A lower bound from overlapping impurity models for a C₁₀H₁₀ hydrocarbon with one pentagon in the Hubbard model

The molecule is C₁₀H₁₀, with the SMILES C=CC(C=C)=C1C=CC=C1. Its 10 carbons, numbered in that order, have one π orbital each, and the 10 bonds are 1–2–3–4–5, 6–7–8–9–10, 3–6 and 6–10. The Hamiltonian is H = −t Σ hᵢⱼ + U Σ nᵢ↑nᵢ↓, where hᵢⱼ = Σσ (c†ᵢσ cⱼσ + h.c.) hops along a bond. Here t = 1 and U = 2, so energies are in units of t.

We bound E₀, the lowest energy of this finite lattice model with 10 π electrons, by writing H as small impurity models plus free electrons.

Bounds are rounded outwards (lower ones down, upper ones up). Gaps and their percentages come from the printed numbers.

The Hückel levels are −2.251, −1.686, −1, −0.724, −0.618, 0.121, 1, 1.396, 1.618 and 2.145, so 10 free electrons close a shell below a gap of 0.739. The best determinant found, which breaks spin symmetry with |n↑ − n↓| up to 0.06, gives −7.494 and a Lanczos vector of spin 0 over 63,504 determinants gives E₀ ≤ −8.267. The difference, 0.773, serves as the correlation energy.

Let P be the spin-summed density matrix of free electrons at a temperature τ. For τ = 0.2, the best of seven tried for single atoms, the chemical potential is −0.18 and the occupations, each rounded from its full value, are over 1.99 (×2), 1.97, 1.87, 1.80, 0.36, 0.01 and under 0.01 (×3). In P, atom i is tied to just one other orbital, its bath fᵢ ∝ Σ Pᵢⱼcⱼ over j ≠ i. Since 2n↑n↓ = (n − 1)² + (n − 1), we take from H, for each atom, the two-orbital piece (nᵢ − 1)² − vΣσ(c†ᵢσfᵢσ + h.c.) + a(nᵢ − 1) + b(Σσ f†ᵢσfᵢσ − 1), with fᵢ normalized. What remains has no interaction, and the lowest energies of all the parts add up to a lower bound, although the fᵢ overlap. A piece's lowest energy is taken over all electron numbers. Below, fᵢ is row i of 100P, rounded and without its smallest entries, for the first of the equivalent atoms; v, a and b are tuned; and the slack is the piece's mean in the symmetry-averaged trial state less its bound.

atoms | fᵢ ∝ | v | a | b | energy ≥ | slack
1, 5 | 83c₂ − 18c₆ − 15c₄ + 12c₃ − 11c₅ + 10c₈ + 10c₉ − 7c₇ − 7c₁₀ | 0.29 | −0.04 | −0.2 | −0.2694 | 0.038
2, 4 | 83c₁ + 49c₃ − 15c₅ − 8c₇ − 8c₁₀ + 3c₈ + 3c₉ | 0.63 | 0.57 | 0.46 | −0.8577 | 0.031
3 | 51c₆ + 49c₂ + 49c₄ − 15c₈ − 15c₉ + 12c₁ + 12c₅ + 8c₇ + 8c₁₀ | 0.45 | −0.21 | −0.39 | −0.5421 | 0.080
6 | 52c₇ + 52c₁₀ + 51c₃ − 18c₁ − 18c₅ − 13c₈ − 13c₉ | 0.59 | 0.33 | 0.56 | −0.7973 | 0.062
7, 10 | 67c₈ + 52c₆ − 22c₁₀ − 13c₉ − 8c₂ + 8c₃ − 8c₄ − 7c₁ − 7c₅ | 0.34 | 0.06 | 0.24 | −0.3490 | 0.066
8, 9 | 67c₇ + 58c₉ − 15c₃ − 13c₆ − 13c₁₀ + 10c₁ + 10c₅ + 3c₂ + 3c₄ | 0.49 | 0.2 | 0.43 | −0.6093 | 0.046

The 10 pieces add up to at least −5.5102. H's one-body matrix less theirs has eigenvalues e = −1.7282, −0.8893, −0.3644, −0.3085, −0.3081, −0.3045, −0.2994, −0.1841, −0.0958 and 0.7523, and the remainder is Σ e(n − 1) over those orbitals. With 10 electrons Σ e(n − 1) is at least −3.467, so E₀ ≥ −3.467 − 5.5102 = −8.9772. The 10 pieces' slacks add up to 0.504, which is 71% of the 0.7102 between this and the upper bound. The pieces take so much hopping that the gap at the Fermi level shrinks from 0.739 to almost nothing in the remainder.

With P unrounded, τ sets how far the baths reach. A piece can also be a bond with its baths (orthogonalized to it and each other), any one-body terms and tuned shares of U. Each bound is found and verified in about 0.1 s for atoms and 0.7 s for bonds, and gaps are shares of the correlation energy.

τ | neighbours' share of Σ Pᵢⱼ², i ≠ j | E₀ ≥ from 10 atoms | gap | E₀ ≥ from 10 bonds | gap
0.1 | 86% | −9.083 | 106% | −8.530 | 34%
0.2 | 90% | −8.921 | 85% | −8.546 | 36%
0.3 | 94% | −8.954 | 89% | −8.556 | 37%
0.5 | 97% | −9.022 | 98% | −8.542 | 36%
0.7 | 98% | −9.132 | 112% | −8.538 | 35%
1 | 99% | −9.281 | 131% | −8.556 | 37%
2 | 99.9% | −9.489 | 158% | −8.609 | 44%

At τ = 0.1, the 12 connected triples with their baths (up to six orbitals, 21 s) give E₀ ≥ −8.354, a gap of 11%. Without baths, the bounds and gaps are −12.290 (520%) for atoms, −10.781 (325%) for bonds, −9.423 (150%) for triples and −8.820 (72%) for connected sets of four. At best, −8.354 ≤ E₀ ≤ −8.267. At other U, the best of those temperatures give:

U | best determinant | E₀ ≤ | τ | E₀ ≥ from atoms | gap | τ | E₀ ≥ from bonds | gap
0.5 | −11.2887 | −11.3350 | 0.1 | −11.3804 | 98% | 0.1 | −11.3526 | 38%
1 | −10.021 | −10.209 | 0.1 | −10.390 | 96% | 0.1 | −10.276 | 36%
4 | −4.304 | −5.606 | 0.5 | −6.961 | 104% | 1 | −6.137 | 41%
8 | −2.226 | −3.192 | 2 | −4.522 | 138% | 2 | −3.599 | 42%